Free energy of the spin-½ transverse-field Ising ferromagnet on the square lattice with axial second neighbours at T = 2

The infinite square lattice with axial second neighbours has a site at each integer (x,y). Bonds join sites that differ by (1,0), (0,1) or (2,0). Each site has Pauli matrices X, Y, Z, and H is the sum of −XᵢXⱼ over bonds and −Zᵢ over sites. Bound f = −T ln tr e^(−H/T) per site.

Bounds are rounded outwards (lower ones down, upper ones up). Gaps and their scale Δ come from the printed numbers, and Δ is rounded up.

Cover the lattice with copies of a tile of N sites. The product of their Gibbs states gives Nf ≤ −T ln tr e^(−H_tile/T) + ⟨cut bonds⟩ (Gibbs–Bogoliubov). For a lower bound, put bonds related by H's symmetries in one class, and divide each coupling in the tile by the share of its class that the tiles keep. H is then the mean of that tiling's symmetric images, and as f is concave in H, Nf is at least the scaled tile's free energy.

The tile 1 = (0,0), 2 = (0,1), repeated by (1,0) and (0,2), has these levels.
even number of ↓: on ↑↑, ↓↓, [−2, −1; −1, 2] gives −√5, √5
odd number of ↓: on ↑↓, ↓↑, [0, −1; −1, 0] gives −1, 1
The trace is e^(1.1180) + e^(1/2) + e^(−1/2) + e^(−1.118) ≈ 5.641, and the cut bonds average zero, so f ≤ −1.7300. It lacks a class of bond, and so gives no lower bound.

The tile 1 = (−1,0), 2 = (0,0), 3 = (1,0), repeated by (3,0) and (0,1), has these levels.
even number of ↓: on ↑↑↑, ↑↓↓, ↓↑↓, ↓↓↑, [−3, −1, −1, −1; −1, 1, −1, −1; −1, −1, 1, −1; −1, −1, −1, 1] gives −4, 0, 2 (×2)
odd number of ↓: on ↑↑↓, ↑↓↑, ↓↑↑, ↓↓↓, [−1, −1, −1, −1; −1, −1, −1, −1; −1, −1, −1, −1; −1, −1, −1, 3] gives −2√3, 0 (×2), 2√3
The trace is e^(2) + e^(1.732) + 3 + 2e^(−1) + e^(−1.73) ≈ 16.954, so f ≤ −1.8870.

The tile 1 = (−2,0), 2 = (−1,0), 3 = (0,0), 4 = (1,0), repeated by (4,0) and (0,1), has these levels.
even number of ↓: the characteristic polynomial has the factor E³ + E² − 29E + 3, and the levels are −5.955, −√5, −1, 0.104, 1 (×2), √5, 4.851
odd number of ↓: the characteristic polynomial has the factor E³ + 3E² − 21E − 31, and the levels are −5.723, −√5, −1.335, −1, 1, √5, 3, 4.058
With them unrounded, the trace is e^(2.98) + e^(2.86) + 2e^(1.12) + e^(0.67) + 2e^(1/2) + … ≈ 52.353, so f ≤ −1.9790.

These are the bounds from the most compact tiles found, with times that leave out that search.
N | bonds kept | f ≥ | f ≤ | time
2 | 1 of 6 | – | −1.7300 | <0.01 s
3 | 3 of 9 | – | −1.8870 | <0.01 s
4 | 5 of 12 | – | −1.9790 | <0.01 s
5 | 7 of 15 | – | −2.0377 | <0.01 s
6 | 9 of 18 | −3.3262 | −2.0516 | 0.02 s
7 | 11 of 21 | −3.2986 | −2.0868 | 0.02 s
8 | 14 of 24 | −3.2664 | −2.1771 | 0.03 s
9 | 16 of 27 | −3.2587 | −2.1935 | 0.1 s
10 | 19 of 30 | −3.2348 | −2.2614 | 0.5 s

Now order the sites by y, then x. Give each a shield, a few earlier sites, and let h be its bonds to earlier sites plus its field. By strong subadditivity, f is at least the mean over sites of ⟨h⟩ − T[S(site and shield) − S(shield)]. Each term alone is at least −T ln λmax(R), where R is e^(−h/T) traced over the site.
(0,0) has the earlier neighbours (−1,0), (−2,0), (0,−1), and R has eigenvalues 2.521 (×6), 5.066 (×2). Its shield then grows by (2,−1), (1,−1).
So −2 ln(5.066) gives f ≥ −3.25. The Markov entropy decomposition instead minimizes that mean over density matrices that agree wherever their images under H's symmetries overlap, with shields grown to k sites. Its gap to the best tiling's f ≤ −2.2614 is given relative to Δ = 1.71, the most that the best lower bound lets f lie below −T ln 2.
k | unknown averages | f ≥ | gap/Δ | time
3 | 63 | −3.1264 | 51% | 0.07 s
4 | 236 | −3.1066 | 49% | 0.4 s
5 | 529 | −3.0950 | 49% | 4 s

These are some uncertified averages in the density matrices that attain those bounds, with a dash where none of them holds the sites.
average | k = 3 | k = 4 | k = 5
⟨XX⟩ on (0,0), (1,0) | 0.923 | 0.936 | 0.953
⟨XX⟩ on (0,0), (0,1) | 0.923 | 0.927 | 0.943
⟨XX⟩ on (0,0), (2,0) | 0.891 | 0.925 | 0.948
⟨Z⟩ on (0,0) | 0.172 | 0.171 | 0.169
⟨XX⟩ on (0,0), (2,−1) | 0.925 | 0.924 | 0.952
⟨XX⟩ on (−1,0), (0,−1) | 0.970 | 0.961 | 0.948
⟨XX⟩ on (−1,0), (2,−1) | – | 0.937 | 0.971
⟨XX⟩ on (−2,0), (2,−1) | – | 0.971 | 0.953

For comparison, the high-temperature series −T ln 2 − 2T⁻¹ − T⁻² − (5/3)T⁻³ is no bound. It is set beside the bounds on f here.
T | k = 4 ≥ | tiles ≤ | series
8 | −5.955 | −5.736 | −5.814
4 | −3.656 | −3.179 | −3.361
2 | −3.107 | −2.261 | −2.845
1 | −3.084 | −2.107 | −5.360
1/2 | −3.084 | −2.071 | −21.680